Five spins coupled to two boson modes

X and Z are Pauli matrices, a string is a product of them, and a₁ and a₂ annihilate bosons. Enclose the lowest eigenvalue E₀ of
  (a) H = −2X₁ − X₂ − 4X₃ − 2X₄ − 2X₅ + 4a₁†a₁ + (a₁ + a₁†)(2Z₁ + 2Z₂ + Z₃ + Z₄) + 4a₂†a₂ + (a₂ + a₂†)(2Z₁ + Z₂ + Z₃ + Z₅)
  (b) H = −2X₁ − 2X₂ − 4X₃ − 2X₄ − 3X₅ + a₁†a₁ + (a₁ + a₁†)(Z₁ + 2Z₂ + 2Z₃ + 2Z₄) + 4a₂†a₂ + (a₂ + a₂†)(Z₁ + Z₂ + Z₃ + Z₅)
  (c) H = −X₁ − 3X₂ − X₃ − 3X₄ − 3X₅ + 2a₁†a₁ + (a₁ + a₁†)(Z₁ + Z₂ + 2Z₃ + Z₄) + 4a₂†a₂ + (a₂ + a₂†)(2Z₁ + Z₂ − Z₃ + Z₅)

Bounds are rounded outwards (lower ones down, upper ones up). Percentages come from the rounded numbers as printed.

(a) A mode of frequency ω that couples to a spin operator Q has ωa†a + (a + a†)Q = ω(a + Q/ω)†(a + Q/ω) − Q²/ω. The first term is nonnegative, and is dropped. Here Q²/ω is
  (2Z₁ + 2Z₂ + Z₃ + Z₄)²/4 = 5/2 + 2Z₁Z₂ + Z₁Z₃ + Z₁Z₄ + Z₂Z₃ + Z₂Z₄ + (1/2)Z₃Z₄, for a₁
  (2Z₁ + Z₂ + Z₃ + Z₅)²/4 = 7/4 + Z₁Z₂ + Z₁Z₃ + Z₁Z₅ + (1/2)Z₂Z₃ + (1/2)Z₂Z₅ + (1/2)Z₃Z₅, for a₂
so H ≥ −17/4 + K, with K = −2X₁ − X₂ − 4X₃ − 2X₄ − 2X₅ − 3Z₁Z₂ − 2Z₁Z₃ − Z₁Z₄ − (3/2)Z₂Z₃ − Z₂Z₄ − (1/2)Z₃Z₄ − Z₁Z₅ − (1/2)Z₂Z₅ − (1/2)Z₃Z₅. On any set of mutually anticommuting strings P, Σ⟨P⟩² ≤ 1, because the operator Σ⟨P⟩P has the mean Σ⟨P⟩² and squares to that same number. These inequalities can be added with weights. The weighted sets
  4 × {X₁, Z₁Z₂}
  2 × {X₂, Z₁Z₂}
  4 × {X₃, Z₁Z₃}
  3 × {X₃, Z₂Z₃}
  2 × {X₄, Z₁Z₄}
  2 × {X₄, Z₂Z₄}
  1 × {X₃, Z₃Z₄}
  2 × {X₅, Z₁Z₅}
  1 × {X₅, Z₂Z₅}
  1 × {X₅, Z₃Z₅}
add up to 4⟨X₁⟩² + 2⟨X₂⟩² + 8⟨X₃⟩² + 4⟨X₄⟩² + 4⟨X₅⟩² + 6⟨Z₁Z₂⟩² + 4⟨Z₁Z₃⟩² + 2⟨Z₁Z₄⟩² + 3⟨Z₂Z₃⟩² + 2⟨Z₂Z₄⟩² + ⟨Z₃Z₄⟩² + 2⟨Z₁Z₅⟩² + ⟨Z₂Z₅⟩² + ⟨Z₃Z₅⟩² ≤ 22. By Cauchy–Schwarz, with each squared coupling divided by its coefficient in that sum,
  ⟨K⟩² ≤ 22·(4/4 + 1/2 + 16/8 + 4/4 + 4/4 + 9/6 + 4/4 + 1/2 + (9/4)/3 + 1/2 + (1/4)/1 + 1/2 + (1/4)/1 + (1/4)/1) = 242,
so E₀ ≥ −17/4 − 11√2 ≥ −19.8064.

For an upper bound, give the spins (⟨Z⟩, ⟨X⟩) = (−0.96, 0.28), (−1, 0), (−0.8, 0.6), (−0.8, 0.6), (−0.8, 0.6), so that ⟨Q⟩ is −5.52 for a₁ and −4.52 for a₂. A coherent state with a = −⟨Q⟩/ω adds −⟨Q⟩²/ω, and ⟨H⟩ = −2·0.28 − 4·0.6 − 2·0.6 − 2·0.6 − 0.25·30.4704 − 0.25·20.4304 = −18.0852.

Hence −19.8064 ≤ E₀ ≤ −18.0852, a gap of 9.5% of the trial energy's depth below the mean over all spin states with no bosons (at 0).

(b) Here Q²/ω is
  (Z₁ + 2Z₂ + 2Z₃ + 2Z₄)²/1 = 13 + 4Z₁Z₂ + 4Z₁Z₃ + 4Z₁Z₄ + 8Z₂Z₃ + 8Z₂Z₄ + 8Z₃Z₄, for a₁
  (Z₁ + Z₂ + Z₃ + Z₅)²/4 = 1 + (1/2)Z₁Z₂ + (1/2)Z₁Z₃ + (1/2)Z₁Z₅ + (1/2)Z₂Z₃ + (1/2)Z₂Z₅ + (1/2)Z₃Z₅, for a₂
so H ≥ −14 + K, with K = −2X₁ − 2X₂ − 4X₃ − 2X₄ − 3X₅ − (9/2)Z₁Z₂ − (9/2)Z₁Z₃ − 4Z₁Z₄ − (17/2)Z₂Z₃ − 8Z₂Z₄ − 8Z₃Z₄ − (1/2)Z₁Z₅ − (1/2)Z₂Z₅ − (1/2)Z₃Z₅. The weighted sets
  4 × {X₁, Z₁Z₂}
  4 × {X₃, Z₁Z₃}
  5 × {X₂, Z₂Z₃}
  2 × {X₃, Z₂Z₃}
  3 × {X₁, Z₁Z₄}
  1 × {X₄, Z₁Z₄}
  1 × {X₂, Z₂Z₄}
  6 × {X₄, Z₂Z₄}
  7 × {X₃, Z₃Z₄}
  1 × {X₅, Z₁Z₅}
  1 × {X₅, Z₂Z₅}
  1 × {X₅, Z₃Z₅}
add up to 7⟨X₁⟩² + 6⟨X₂⟩² + 13⟨X₃⟩² + 7⟨X₄⟩² + 3⟨X₅⟩² + 4⟨Z₁Z₂⟩² + 4⟨Z₁Z₃⟩² + 4⟨Z₁Z₄⟩² + 7⟨Z₂Z₃⟩² + 7⟨Z₂Z₄⟩² + 7⟨Z₃Z₄⟩² + ⟨Z₁Z₅⟩² + ⟨Z₂Z₅⟩² + ⟨Z₃Z₅⟩² ≤ 36. By Cauchy–Schwarz,
  ⟨K⟩² ≤ 36·(4/7 + 4/6 + 16/13 + 4/7 + 9/3 + (81/4)/4 + (81/4)/4 + 16/4 + (289/4)/7 + 64/7 + 64/7 + (1/4)/1 + (1/4)/1 + (1/4)/1) = 46353/26,
so E₀ ≥ −56.2234.

For an upper bound, give the spins (⟨Z⟩, ⟨X⟩) = (1, 0), (1, 0), (1, 0), (1, 0), (0.6, 0.8), so that ⟨Q⟩ is 7 for a₁ and 3.6 for a₂. Then ⟨H⟩ = −3·0.8 − 49 − 0.25·12.96 = −54.64.

Hence −56.2234 ≤ E₀ ≤ −54.64, a gap of 2.9% of the trial energy's depth below the mean over all spin states with no bosons (at 0).

(c) Here Q²/ω is
  (Z₁ + Z₂ + 2Z₃ + Z₄)²/2 = 7/2 + Z₁Z₂ + 2Z₁Z₃ + Z₁Z₄ + 2Z₂Z₃ + Z₂Z₄ + 2Z₃Z₄, for a₁
  (2Z₁ + Z₂ − Z₃ + Z₅)²/4 = 7/4 + Z₁Z₂ − Z₁Z₃ + Z₁Z₅ − (1/2)Z₂Z₃ + (1/2)Z₂Z₅ − (1/2)Z₃Z₅, for a₂
so H ≥ −21/4 + K, with K = −X₁ − 3X₂ − X₃ − 3X₄ − 3X₅ − 2Z₁Z₂ − Z₁Z₃ − Z₁Z₄ − (3/2)Z₂Z₃ − Z₂Z₄ − 2Z₃Z₄ − Z₁Z₅ − (1/2)Z₂Z₅ + (1/2)Z₃Z₅. The weighted sets
  3 × {X₁, Z₁Z₂}
  3 × {X₂, Z₁Z₂}
  3 × {X₃, Z₁Z₃}
  5 × {X₂, Z₂Z₃}
  3 × {X₄, Z₁Z₄}
  2 × {X₂, Z₂Z₄}
  1 × {X₄, Z₂Z₄}
  6 × {X₄, Z₃Z₄}
  4 × {X₅, Z₁Z₅}
  2 × {X₅, Z₂Z₅}
  2 × {X₅, Z₃Z₅}
add up to 3⟨X₁⟩² + 10⟨X₂⟩² + 3⟨X₃⟩² + 10⟨X₄⟩² + 8⟨X₅⟩² + 6⟨Z₁Z₂⟩² + 3⟨Z₁Z₃⟩² + 3⟨Z₁Z₄⟩² + 5⟨Z₂Z₃⟩² + 3⟨Z₂Z₄⟩² + 6⟨Z₃Z₄⟩² + 4⟨Z₁Z₅⟩² + 2⟨Z₂Z₅⟩² + 2⟨Z₃Z₅⟩² ≤ 34. By Cauchy–Schwarz,
  ⟨K⟩² ≤ 34·(1/3 + 9/10 + 1/3 + 9/10 + 9/8 + 4/6 + 1/3 + 1/3 + (9/4)/5 + 1/3 + 4/6 + 1/4 + (1/4)/2 + (1/4)/2) = 935/4,
so E₀ ≥ −21/4 − √935/2 ≥ −20.5389.

For an upper bound, give the spins (⟨Z⟩, ⟨X⟩) = (−0.96, 0.28), (−0.8, 0.6), (−1, 0), (−0.8, 0.6), (−0.28, 0.96), so that ⟨Q⟩ is −4.56 for a₁ and −2 for a₂. Then ⟨H⟩ = −0.28 − 3·0.6 − 3·0.6 − 3·0.96 − 0.5·20.7936 − 0.25·4 = −18.1568.

Hence −20.5389 ≤ E₀ ≤ −18.1568, a gap of 13% of the trial energy's depth below the mean over all spin states with no bosons (at 0).